Inner projections for two particles on a sphere, with van der Waals repulsion

Two spin-½ fermions on the surface of a sphere in ℝ³ have H = −½(∇₁² + ∇₂²) + V, with V = 100/r⁶ along the chord r, for unit radius. E is the second level of symmetry ³P°, whose states are functions of r times z₁ − z₂.

Bounds are rounded outwards (lower ones down, upper ones up). Gaps come from the printed numbers.

Write the state as f(r) times the free state with orbital momenta 0 and 1. On f, H = 1 + K + V, and means ⟨…⟩ have the weight r³ on [0, 2]. Here Krᵏ = ¼k(k + 4) rᵏ − k(k + 2) rᵏ⁻², so Kr = −3/r + (5/4)r, Kr² = −8 + 3r² and Kr³ = −15r + (21/4)r³. Its levels are 0, 3, 8, 15, 24, … ⟨Krᵏ⟩ = 0 and ⟨r⟩ = 8/5 give ⟨r⁻¹⟩ = 2/3, ⟨r²⟩ = 8/3, ⟨r³⟩ = 32/7, ⟨r⁴⟩ = 8, ⟨r⁵⟩ = 128/9, ⟨r⁶⟩ = 128/5, ⟨r⁷⟩ = 512/11, ⟨r⁸⟩ = 256/3, ⟨r⁹⟩ = 2048/13, ⟨r¹⁰⟩ = 2048/7, ⟨r¹¹⟩ = 8192/15 and ⟨r¹²⟩ = 1024.

Schwarz's inequality gives V ≥ |g⟩⟨g|/⟨g²/V⟩ for any g. Choosing g = (K − ε)f makes this weaker repulsion solvable: it lifts as many of K's levels above ε as the quadratic form G = ⟨fg⟩ + ⟨g²/V⟩ has negative directions. Try f = 1 − (3/8)r², with Kf = 3 − (9/8)r² and 1/V = r⁶/100:
⟨f²⟩ = ⟨1 − (3/4)r² + (9/64)r⁴⟩ = 1 − 2 + 9/8 = 1/8
⟨r⁶f²⟩ = ⟨r⁶ − (3/4)r⁸ + (9/64)r¹⁰⟩ = 128/5 − 64 + 288/7 = 96/35.
So G = (24/875)(ε − 3)² − (1/8)(ε − 3), negative from 3.000 to 7.557. Hence E − 1 ≥ 7.557.

At ε = 11.55, two of three levels must be lifted:
f = 1 + 0.1244r − 1.109r² + 0.4017r³
g = −0.3732/r − 2.678 − 7.30682r + 9.48195r² − 2.53071r³
⟨fg⟩ ≈ −0.2664
⟨g²/V⟩ ≈ 0.06802;
f = 1 − 13.49r + 18.81r² − 6.383r³
g = 40.47/r − 162.03 + 234.692r − 160.8255r² + 40.2129r³
⟨fg⟩ ≈ −6.08552
⟨g²/V⟩ ≈ 6.08138.
G ≈ [[−0.19838, 0.00227], [0.00227, −0.00414]] is negative definite, so E − 1 ≥ 11.55. Bazley's projection on 2, 3, 4, 8 and 16 of K's eigenfunctions gives 8.000, 11.652, 12.426, 12.47383 and 12.47437274.

Building f from the first n of 1, r, r², …, with Rayleigh–Ritz in r², r³, r⁴, …, encloses E − 1. Gaps are relative to V's shift of this level, about 9.47.
n | lower | upper | gap | time
3 | 7.99 | 19.57 | 122% | 20 ms
4 | 11.55 | 13.18 | 17% | 20 ms
6 | 12.468 | 12.498 | 0.32% | 20 ms
8 | 12.4734 | 12.4762 | 0.030% | 40 ms
12 | 12.474358 | 12.474388 | 0.00032% | 80 ms
16 | 12.47437278 | 12.47437307 | 3.1×10⁻⁶% | 0.13 s
24 | 12.47437292287 | 12.47437292316 | 3.1×10⁻⁹% | 0.25 s
So 13.47437292287 ≤ E ≤ 13.47437292316.